Stark shift of 3,3-difluoropropene at 8 kV/cm

Treat 3,3-difluoropropene (SMILES C=CC(F)F), with the dihedral H–C–C–C near 115°, as a rigid rotor with principal axes a, b and c, ignoring nuclear spin and any torsion or inversion (whose tunnelling can average away a component of a real dipole). Its calculated dipole (B3LYP/def2-SVPD) is 1.7 D along the a axis, 0.69 D along the b axis and 1.27 D along the c axis. With no angular momentum about the field, a state is a function of the field's direction n = (x, y, z) in the frame (a, b, c). In GHz, with its rounded rotational constants, a coupling of 0.5034 per D·kV/cm and L = −i n×∇ on the unit sphere,

H = 8.86 L_x² + 4.18 L_y² + 3.1 L_z² − 6.85x − 2.78y − 5.11z.

Bound its lowest eigenvalue E, and how well 8 kV/cm orients the dipole. All claims are about this model, not about experiment.

Bounds, including derived ones and any figure marked "at least", are rounded outwards (lower ones down, upper ones up), and the field term's minimum is rounded down. Gaps and percentages come from the printed bounds.

The field term alone gives E ≥ −8.98683. To use the kinetic energy, take Barta's bound E ≥ min Hψ/ψ with ψ = exp(k·n). The linear part of this local energy is (7.28k_x − 6.85)x + (11.96k_y − 2.78)y + (13.04k_z − 5.11)z, and the rest is −8.86(n×k)_x² − 4.18(n×k)_y² − 3.1(n×k)_z². Cancelling the linear part, with k ≈ (0.941, 0.232, 0.392), proves E ≥ −5.10. The better choice k = (0.62, 0.173, 0.301) has

Hψ/ψ ≈ −2.3364x − 0.7109y − 1.185z − 0.4715x² + 0.665xy + 1.5601xz − 1.9944y² + 0.9227yz − 1.872z².

Add 2.453(x² + y² + z² − 1), which is zero, and complete the squares:

1.982(x + 0.1678y + 0.3937z − 0.5896)² + 0.4028(y + 0.8203z − 0.3958)² + 0.002845(z − 0.6327)² − 3.2059.

Done in exact fractions, this gives E ≥ −3.206.

From above, k = (0.76, 0.2, 0.35) has |⟨n⟩| = coth 2|k| − 1/(2|k|) = 0.484975, with |k| = 0.860291, and energy (0.484975/0.860291)(3.64·0.76² + 5.98·0.2² + 6.52·0.35² − 6.85·0.76 − 2.78·0.2 − 5.11·0.35). Hence E ≤ −2.486.

For a convergent ladder, keep the spherical harmonics up to J, and within the rest replace the field term by its minimum, about −8.98683. That lowers H and leaves only shell J + 1 coupled; higher shells lie above 3.1(J + 2)(J + 3) − 8.98683. At J = 0 the coupled levels solve E = −6.85²/[3(−1.707 − E)] − 2.78²/[3(2.973 − E)] − 5.11²/[3(4.053 − E)], and the bound is the least of all these.

J | lower | Ritz (upper) | gap/|E| | time
0 | −5.5 | 0 | 219% | 5 ms
1 | −2.58 | −2.36 | 8.8% | 5 ms
2 | −2.5071 | −2.5047 | 0.096% | 6 ms
3 | −2.5067039 | −2.5066944 | 0.00038% | 6 ms
4 | −2.5067029 | −2.5067028 | 4.0×10⁻⁶% | 7 ms

So the exponentials miss E by 28% from below and 0.83% from above, and the ladder passes them at J = 1 and J = 2. Second-order perturbation theory, −(6.85²/7.28 + 2.78²/11.96 + 5.11²/13.04)/3 = −3.031, is too low by at least 0.52. Harmonic libration about the field, with quanta 8.337 and 10.14, gives half their sum less 8.98683, or 0.252, too high by at least 2.7. Taken alone, the dipole along a gives [−1.8254, −1.8253], the dipole along b gives [−0.21274, −0.21273] and the dipole along c gives [−0.64487, −0.64486]; their sum is too low by at least 0.17.

E is concave in the field, and its slope against the relative field is −√(6.85² + 2.78² + 5.11²)⟨cos⟩, for the angle between dipole and field. At 7.92 and 8.08 kV/cm it is at least −2.4638 and −2.54984, against at most −2.5067 midway. So (−2.4638 + 2.5067)/0.01 ≤ √(6.85² + 2.78² + 5.11²)⟨cos⟩ ≤ (−2.5067 + 2.54984)/0.01, and for 3,3-difluoropropene ⟨cos⟩ lies in [0.4773, 0.4801]. The last Ritz state has ⟨n⟩ = (0.434, 0.116, 0.197), uncertified, for a dipole along (0.762, 0.309, 0.569). The next eigenvalue of this H, 7.28 above E without a field, lies in [7.578878, 7.578880] by the last row's matrices, which is 10.0855 to 10.0856 above it.

Gaps and ratios use the printed bounds unless stated. Intermediate decimals and uncertified values are each rounded from full precision, but the libration estimate uses the printed ones. The comparisons with E use the table's best bounds, which are tighter than the worked exponentials'.